Freezing one spin at a time: a lower bound for a 10-site piece of the square lattice in the Hubbard model

The sites, with one orbital each, lie on a square grid:

 1   2   3   4
 5       6   7
 8   9  10

The 11 nearest-neighbour bonds are 1–2–3–4, 6–7, 8–9–10, 1–5, 3–6, 4–7, 5–8 and 6–10. The Hamiltonian is H = −t Σ hᵢⱼ + U Σ nᵢ↑nᵢ↓, where hᵢⱼ = Σσ (c†ᵢσ cⱼσ + h.c.) hops along a bond. Here t = 1 and U = 1, so energies are in units of t.

We bound E₀, the lowest energy of this finite lattice model with four electrons, from below using only 10×10 matrices.

Bounds are rounded outwards (lower ones down, upper ones up), unless marked “about”. Gaps and percentages come from the printed numbers.

The one-electron levels are ±2.335, ±1.715, ±1.450, ±0.661 and ±0.261, so four free electrons close a shell below a gap of 0.265. Minimizing the one-body part and the interaction separately gives about −8.100. From above, the best determinant found gives −7.6594 and a Lanczos vector of spin 0 over 2025 determinants gives E₀ ≤ −7.7324, a correlation energy of 0.0730.

Every multiplet has a state with two electrons of each spin. Write H = H↑ + H↓, where H↑ has the up spins' one-body terms and half of the interaction. The down electrons don't move in H↑ (a Falicov–Kimball model), so its minimum is found by freezing them on two sites, raising those by 0.5, and filling the lowest two levels. H↓ has the same minimum. There are 45 patterns, in 25 symmetry classes, and all were bounded in interval arithmetic in <0.01 s. These are the lowest eight and the highest two. A bond is cut if just one of its ends holds a frozen electron.

frozen on | equivalent patterns | bonds cut | moving electrons there | energy ≥
{2, 10} | 1 | 4 | 0.14 | −3.9698
{1, 2} | 2 | 2 | 0.11 | −3.9654
{2, 9} | 2 | 4 | 0.17 | −3.9444
{2, 4} | 2 | 4 | 0.19 | −3.9330
{2, 7} | 2 | 4 | 0.20 | −3.9321
{1, 7} | 2 | 4 | 0.19 | −3.9187
{1, 4} | 2 | 4 | 0.21 | −3.9133
{1, 5} | 2 | 2 | 0.15 | −3.9079
{3, 6} | 1 | 4 | 0.43 | −3.8099
{5, 8} | 1 | 2 | 0.39 | −3.8094

With {2, 10} frozen, the filled levels are −2.267 and −1.702, and the next is −1.264. Before rounding, the filled levels add up to the table's first energy, so E₀ ≥ 2×(−3.9698) = −7.9396. That closes 44% of the distance from −8.100 to the upper bound and leaves 284% of the correlation energy.

Nothing yet makes the frozen and the moving electrons share one density, as the two spins do at Sᶻ = 0 in any multiplet. Adding Σ wᵢ(nᵢ↑ − nᵢ↓) to H↑ and subtracting it from H↓ leaves H unchanged, and keeps the halves mirror images. A moving electron now pays wᵢ and a frozen one −wᵢ. The table gives mean densities per spin and site for the pattern above, each rounded on its own, and tuned values of w, with w₁ = 0.

equivalent sites | frozen | moving | trial state | w
1, 9 | 0 | 0.17 | 0.18 | 0
2, 10 | 1 | 0.07 | 0.11 | 0.01
3, 6 | 0 | 0.27 | 0.26 | 0.08
4, 7 | 0 | 0.20 | 0.20 | 0.05
5, 8 | 0 | 0.30 | 0.26 | 0.07

lowest patterns now | bonds cut | filled levels' sum ≥ | Σw over the pattern | energy ≥
{2, 3} | 3 | −3.8012 | 0.09 | −3.8912
{4, 7} | 2 | −3.7891 | 0.1 | −3.8891
{2, 4} | 4 | −3.8285 | 0.06 | −3.8885
{2, 5} | 4 | −3.8083 | 0.08 | −3.8883
{2, 7} | 4 | −3.8276 | 0.06 | −3.8876
{3, 4} | 3 | −3.7571 | 0.13 | −3.8871

So E₀ ≥ 2×(−3.8912) = −7.7824, and the gap shrinks by 76%, to 68% of the correlation energy. For other U and electron numbers N the same steps give:

U | N | a lowest pattern at w = 0 | bonds cut | E₀ ≥ | with tuned w | E₀ ≤ (determinant)
−4 | 4 | {5, 6} | 5 | −12.013 | −11.819 | −10.637
0.5 | 4 | {2, 10} | 4 | −8.013 | −7.914 | −7.878
2 | 4 | {1, 2} | 2 | −7.850 | −7.615 | −7.291
4 | 4 | {1, 2} | 2 | −7.766 | −7.449 | −6.813
8 | 4 | {1, 2} | 2 | −7.695 | −7.343 | −6.340
16 | 4 | {1, 2} | 2 | −7.642 | −7.278 | −6.160
1 | 2 | {5} | 2 | −4.658 | −4.545 | −4.517
1 | 6 | {2, 4, 7} | 4 | −10.406 | −10.216 | −10.073
1 | 8 | {1, 3, 4, 6} | 6 | −11.031 | −10.958 | −10.706
1 | 10 | {2, 4, 5, 6, 9} | 11 | −10.741 | −10.741 | −10.342